Making a bootstrap see the offset charge of a circuit of four Josephson junctions on three islands

Superconducting islands 1, 2 and 3 and the ground, 0, are joined by the junctions 1–0 (area 0.5), 1–2 (area 0.5), 1–3 and 2–3 (area 0.5). A junction of the default area, 1, has capacitance C and Josephson energy 0.5, in units of e²/2C. A further capacitance 2C joins 2–0. H = 4(n − g)ᵀc⁻¹(n − g) + V, where c is the capacitance matrix in units of C, nⱼ = −i ∂/∂φⱼ counts Cooper pairs, with no cut-off, the offset charges are g = (0.1, 0.5, 0.25), and
  V = −0.25 cos φ₁ − 0.5 cos(φ₁ − φ₃) − 0.25 cos(φ₁ − φ₂) − 0.25 cos(φ₂ − φ₃).
Bound the ground energy E₀.

Bounds, including those on the charging energy, ε and the shift, are rounded outwards (lower ones down, upper ones up). Gaps and percentages come from the printed numbers.

Here c = [2, −0.5, −1; −0.5, 3, −0.5; −1, −0.5, 1.5], so the charging energy at g = 0 is (136n₁² + 80n₁n₂ + 208n₁n₃ + 64n₂² + 96n₂n₃ + 184n₃²)/37. With the offsets it is (6800n₁² + 4000n₁n₂ + 10400n₁n₃ + 3200n₂² + 4800n₂n₃ + 9200n₃² − 5960n₁ − 4800n₂ − 8040n₃ + 2503)/1850. With uⱼ = exp(iφⱼ), n − g has the same commutators as n, so squares alone can't prove more than the ground energy at g = 0. But charges are integers, which makes each of these products P nonnegative:
  n₁(n₁ − 1), n₂(n₂ − 1), n₃(n₃ − 1), (n₁ + n₂)(n₁ + n₂ − 1), (n₁ + n₃)(n₁ + n₃ − 1), (n₂ + n₃)(n₂ + n₃ − 1), (n₁ − n₃)(n₁ − n₃ + 1), (n₁ − n₂)(n₁ − n₂ + 1), (n₂ − n₃)(n₂ − n₃ − 1), (n₁ + n₂ + n₃)(n₁ + n₂ + n₃ − 1)

Subtracting
  0.7n₂(n₂ − 1) + 0.5n₃(n₃ − 1) + (n₁ + n₃)(n₁ + n₃ − 1)
leaves the charging energy (4950n₁² + 4000n₁n₂ + 6700n₁n₃ + 1905n₂² + 4800n₂n₃ + 6425n₃² − 4110n₁ − 3505n₂ − 5265n₃ + 2503)/1850, which is at least 0.4503 for all real n. Its offset can only raise the energy, so E₀ ≥ 0.4503 + min ε, where ε is the local energy of any exp F under (990n₁² + 800n₁n₂ + 1340n₁n₃ + 381n₂² + 960n₂n₃ + 1285n₃²)/370 + V. Take
  F = 0.08 cos φ₁ + 0.17 cos(φ₁ − φ₃) + 0.16 cos(φ₁ − φ₂) + 0.14 cos(φ₂ − φ₃)
  ∂₁F = −0.08 sin φ₁ − 0.17 sin(φ₁ − φ₃) − 0.16 sin(φ₁ − φ₂)
  ∂₂F = 0.16 sin(φ₁ − φ₂) − 0.14 sin(φ₂ − φ₃)
  ∂₃F = 0.17 sin(φ₁ − φ₃) + 0.14 sin(φ₂ − φ₃)
  ε = (−618127 − 266000 cos φ₁ − 151040 cos φ₂ − 87040 cos φ₃ + 63360 cos 2φ₁ − 597608 cos(φ₁ − φ₃) − 277460 cos(φ₁ − φ₂) − 90800 cos(φ₂ − φ₃) + 87040 cos(2φ₁ − φ₃) + 151040 cos(2φ₁ − φ₂) − 60480 cos(φ₁ + φ₂ − φ₃) + 60480 cos(φ₁ − φ₂ + φ₃) + 270215 cos(2φ₁ − 2φ₃) + 217600 cos(2φ₁ − φ₂ − φ₃) + 146176 cos(2φ₁ − 2φ₂) + 254660 cos(φ₁ + φ₂ − 2φ₃) + 76608 cos(φ₁ − 2φ₂ + φ₃) + 138376 cos(2φ₂ − 2φ₃))/7400000
A sum of squares proves ε ≥ −0.26, so E₀ ≥ 0.1903. On the charge states (−1, 1, 1), (0, 0, 1), (0, 1, 0), (1, 0, 0), (1, 1, −1), (1, 1, 0),
  H = [5223/1850, −0.125, −0.25, 0, 0, 0; −0.125, 1.98, −0.125, −0.25, 0, 0; −0.25, −0.125, 903/1850, −0.125, −0.25, −0.125; 0, −0.25, −0.125, 3343/1850, −0.125, 0; 0, 0, −0.25, −0.125, 7783/1850, 0; 0, 0, −0.125, 0, 0, 5743/1850],
and the vector (0.11, 0.11, 1, 0.11, 0.07, 0.05) gives E₀ ≤ 0.411.

Level L imposes ⟨O†O⟩ ≥ 0 on products of up to L of V's exponentials, or up to L − 1 and one charge, and ⟨O†PO⟩ ≥ 0 on products of up to L − 1. The duals are checked exactly. The gap is the distance to the best upper bound, relative to the shift E₀(g) − E₀(0) ≈ 0.470.

L | free moments | lower bound without P | with P | gap | seconds
1 | 38 | −0.15 | 0.24 | 0.34 | 0.05
2 | 340 | −0.0711 | 0.3976 | 0.0028 | 8

A trial state with all |nⱼ| ≤ 9 gives E₀ ≤ 0.3989. At g = 0, the last bound without P and a similar trial state put E₀(0) in [−0.0711, −0.0706], so the shift lies in [0.4682, 0.4700].

kept at level 2 (selected cases) | lower bound | part of the full gain
no P | −0.0711 | 0%
only ⟨P⟩ ≥ 0 | 0.3623 | 92.5%
only single islands' P | 0.3926 | 98.9%
only P = n₁(n₁ − 1) | −0.0523 | 4.0%
only P = n₂(n₂ − 1) | 0.2450 | 67.4%
only P = n₃(n₃ − 1) | 0.0836 | 33.0%
only P = (n₁ + n₂)(n₁ + n₂ − 1) | 0.0839 | 33.1%
only P = (n₁ + n₃)(n₁ + n₃ − 1) | 0.2427 | 67.0%
only P = (n₂ + n₃)(n₂ + n₃ − 1) | −0.0020 | 14.7%
only P = (n₁ + n₂ + n₃)(n₁ + n₂ + n₃ − 1) | −0.0353 | 7.6%
everything | 0.3976 | 100%

The last optimum without P has ⟨n⟩ = g, and its least ⟨P⟩ is ⟨n₂(n₂ − 1)⟩ = −0.24, which no integer charge allows.

As the first offset varies, with the products P shifted to follow it:

g₁ | E₀, from level 2 and a trial state
0 | [0.3351, 0.3363]
0.2 | [0.5223, 0.5245]
0.4 | [0.6984, 0.7032]
0.6 | [0.5473, 0.5497]
0.8 | [0.4174, 0.4186]